Temple's inequality by Wick ordering in two dimensions

A particle in two dimensions has H = −∇² + V with V = x⁴ + x²y²/4 + 2y⁴ − xy²/4 + x² + y² (ħ²/2m = 1). E₀ is its lowest energy. Enclose E₀ from the mean and variance of H in a Gaussian.

Bounds are rounded outwards (lower ones down, upper ones up), and energy variances are rounded up. Gaps and percentages come from the rounded numbers as printed.

The ground state is unchanged by every reversal of coordinates that keeps V; let E₁ be the next such level. With V₀ = 9x²/4 + 9y²/4,
  V − V₀ = (x² − 5/8)² + 2(y² − 3/8)² + (1/4)(xy − y/2)² + 3y²/16 − 43/64
V₀'s first such excited state is the one that grows as x times its Gaussian, at 3/2 + 3/2 + 3 = 6, so E₁ ≥ 6 − 43/64 > 53/10 = ρ. If E₁ ≥ ρ, then (H − E₀)(H − ρ) ≥ 0, so a state of mean energy η < ρ and variance σ² gives Temple's bounds η − σ²/(ρ − η) ≤ E₀ ≤ η.

If a Gaussian φ² gives x the variance α, the Wick powers :x²: = x² − α, :x³: = x³ − 3αx and :x⁴: = x⁴ − 6αx² + 3α² are orthogonal, with ⟨(:xⁿ:)²⟩ = n!αⁿ. Mixed powers are their products. In them, the constant term of Hφ/φ is η and the rest gives σ².

Take φ = e^(−x² − y²), with variances (1/4, 1/4). Then
  Hφ/φ = x⁴ + x²y²/4 + 2y⁴ − xy²/4 − 3x² − 3y² + 4
    = :x⁴: + (1/4):x²y²: + 2:y⁴: − (1/4):xy²: − (23/16):x²: + (1/16):y²: − (1/16):x: + 197/64
  σ² = (3/32) + (1/4)²(1/64) + 2²(3/32) + (1/4)²(1/32) + (23/16)²(1/8) + (1/16)²(1/8) + (1/16)²(1/4) ≤ 0.732
with 51% of that from :y⁴:. So η = 197/64 and E₀ ≥ 197/64 − 0.732/(53/10 − 197/64) > 2.748.

Take φ = e^(−7x²/8 − y²), with variances (2/7, 1/4). Then
  Hφ/φ = x⁴ + x²y²/4 + 2y⁴ − xy²/4 − 33x²/16 − 3y² + 15/4
    = :x⁴: + (1/4):x²y²: + 2:y⁴: − (1/4):xy²: − (2/7):x²: + (1/14):y²: − (1/16):x: + 1195/392
  σ² = (384/2401) + (1/4)²(1/49) + 2²(3/32) + (1/4)²(1/28) + (2/7)²(8/49) + (1/14)²(1/8) + (1/16)²(2/7) ≤ 0.554
with 68% of that from :y⁴:. So η = 1195/392 and E₀ ≥ 1195/392 − 0.554/(53/10 − 1195/392) > 2.802.

So 2.802 ≤ E₀ ≤ 3.049, a gap of 8.2% of the zero-point energy. Numerically (uncertified) E₀ ≈ 3.0188. On the same scale the lower bounds 2.748 and 2.802 miss it by 9.0% and 7.2%, and the upper bounds 3.079 and 3.049 by 2.0% and 1.0%.